Free energy of the Ising ferromagnet on the simple cubic lattice

The infinite simple cubic lattice has a site at each integer (x,y,z). Bonds join sites that differ by (1,0,0), (0,1,0) or (0,0,1). Each site has a spin + or −, and δᵢⱼ is 1 for equal spins and 0 otherwise. The Boltzmann weight has a factor (6/5)^δᵢⱼ for each bond. Up to a shift of the energy's zero, that is H = −ΣJσᵢσⱼ with βJ = 0.091. Z sums these weights on a box of N sites with free boundaries. Bound p = lim (ln Z)/N, which is −βf per site.

Bounds are rounded outwards (lower ones down, upper ones up). Gaps and percentages come from the printed numbers.

The best product state found is uniform. By Gibbs–Bogoliubov, p is at least any state's entropy plus its mean log weight, here ln 2 + (3/2) ln(6/5), so p ≥ 0.9666.

Order the sites by z, then y, then x, and write the weight as a product of one factor W per site, which depends on that site and on a few earlier ones, its shield. Summing over the last site turns its W into a number R(shield), and so on backwards, so each site multiplies Z by between min R and max R. Moving a positive factor from some sites in one W to their translates in another leaves p unchanged, and can make R more even. Site 0 is the origin, and its shield is the first k of 1, 2, … = (−1,0,0), (0,−1,0), (0,0,−1), (1,−1,0), (0,1,−1), (1,0,−1), (1,1,−1), (2,−1,0), (0,2,−1), (−1,1,−1), (2,0,−1), (1,2,−1), (2,1,−1), (−2,0,0). Shield states are listed up to reversing all spins.

With nothing moved, only the sites that interact with site 0 matter.
W = (6/5)^(δ₀₁ + δ₀₂ + δ₀₃), so R(+++) = 216/125 + 1 = 341/125, R(++−) = R(+−+) = R(+−−) = 36/25 + 6/5 = 66/25.
Hence 66/25 ≤ e^p ≤ 341/125, and 0.970 ≤ p ≤ 1.004.

At k = 5, move factors from 1,2 to 0,4 and 2,3 to 0,5.
W = (6/5)^(δ₀₁ + δ₀₂ + δ₀₃) · (54/53)^(δ₀₄ + δ₀₅ − δ₁₂ − δ₂₃), so R(+++++) = 2.691, R(++++−) = R(+++−+) = 2.677, R(+++−−) = 2.665, R(++−++) = R(+−−−−) = 2.645, R(++−−−) = R(+−−++) = 1.413 + 1.223 = 2.636, R(+−+++) = 1.495 + 1.200 = 2.695, R(+−++−) = R(+−+−+) = 2.690, R(+−+−−) = 2.686, and otherwise R = 2.640.
Hence, rounding outwards, 2.635 ≤ e^p ≤ 2.695, and 0.968 ≤ p ≤ 0.992.

At k = 6, move factors from 1,2 to 0,4; 1,3 to 0,6 and 2,3 to 0,5.
W = (6/5)^(δ₀₁ + δ₀₂ + δ₀₃) · (59/58)^(δ₀₄ − δ₁₂) · (64/63)^(δ₀₆ − δ₁₃) · (61/60)^(δ₀₅ − δ₂₃). The 32 sums run from R(+++−−−) = 1.645 + 1 = 2.645 to R(++++++) = 1.728 + 0.952 = 2.680.
Hence, rounding outwards, 2.644 ≤ e^p ≤ 2.680, and 0.972 ≤ p ≤ 0.986.

Next, arbitrary moved factors are optimized for each side separately, the lower one by a local search. The upper bound is then the Markov entropy decomposition, which replaces the entropy per site by that of a site given its shield. Gaps are relative to Δ = p − 0.9666, the gain over uniformly random states, which is 0.0128 at the midpoint of the best bounds.
k | shield states | p ≥ | p ≤ | gap/Δ | time
3 | 4 | 0.970 | 1.004 | 266% | 0.04 s
4 | 8 | 0.970 | 0.991 | 164% | 0.05 s
5 | 16 | 0.970 | 0.990 | 156% | 0.05 s
6 | 32 | 0.9771 | 0.9820 | 38% | 0.07 s
8 | 128 | 0.9771 | 0.9819 | 38% | 0.1 s
10 | 512 | 0.9782 | 0.9805 | 18% | 0.3 s
12 | 2,048 | 0.97894 | 0.97981 | 6.8% | 0.8 s
14 | 8,192 | 0.97901 | 0.97981 | 6.3% | 7 s

Adding (1,0,−1) at k = 6 divides the gap by 4.1, while adding (0,1,−1) at k = 5 removes 4.8% of it. The Bethe approximation, 0.97908, is not excluded by the bounds. At k = 10, the upper bound is 1.004 with nothing moved, no better with one-site factors and 0.9805 with pairs, as with all factors.

The local distribution that attains the k = 14 upper bound has, uncertified, ⟨δᵢⱼ⟩ = 0.551, against 0.500 in the product state. With the weight (6/5)^(δᵢⱼ) changed to w^(δᵢⱼ), the bounds on p are these.
w | product state ≥ | k = 10 ≥ | k = 10 ≤
10/11 | 0.550 | 0.55347 | 0.55374
11/10 | 0.836 | 0.83940 | 0.83967
8/7 | 0.893 | 0.89982 | 0.90060
6/5 | 0.966 | 0.9782 | 0.9805
5/4 | 1.027 | 1.0450 | 1.0494
4/3 | 1.124 | 1.152 | 1.163
5/3 | 1.586 | 1.597 | 1.625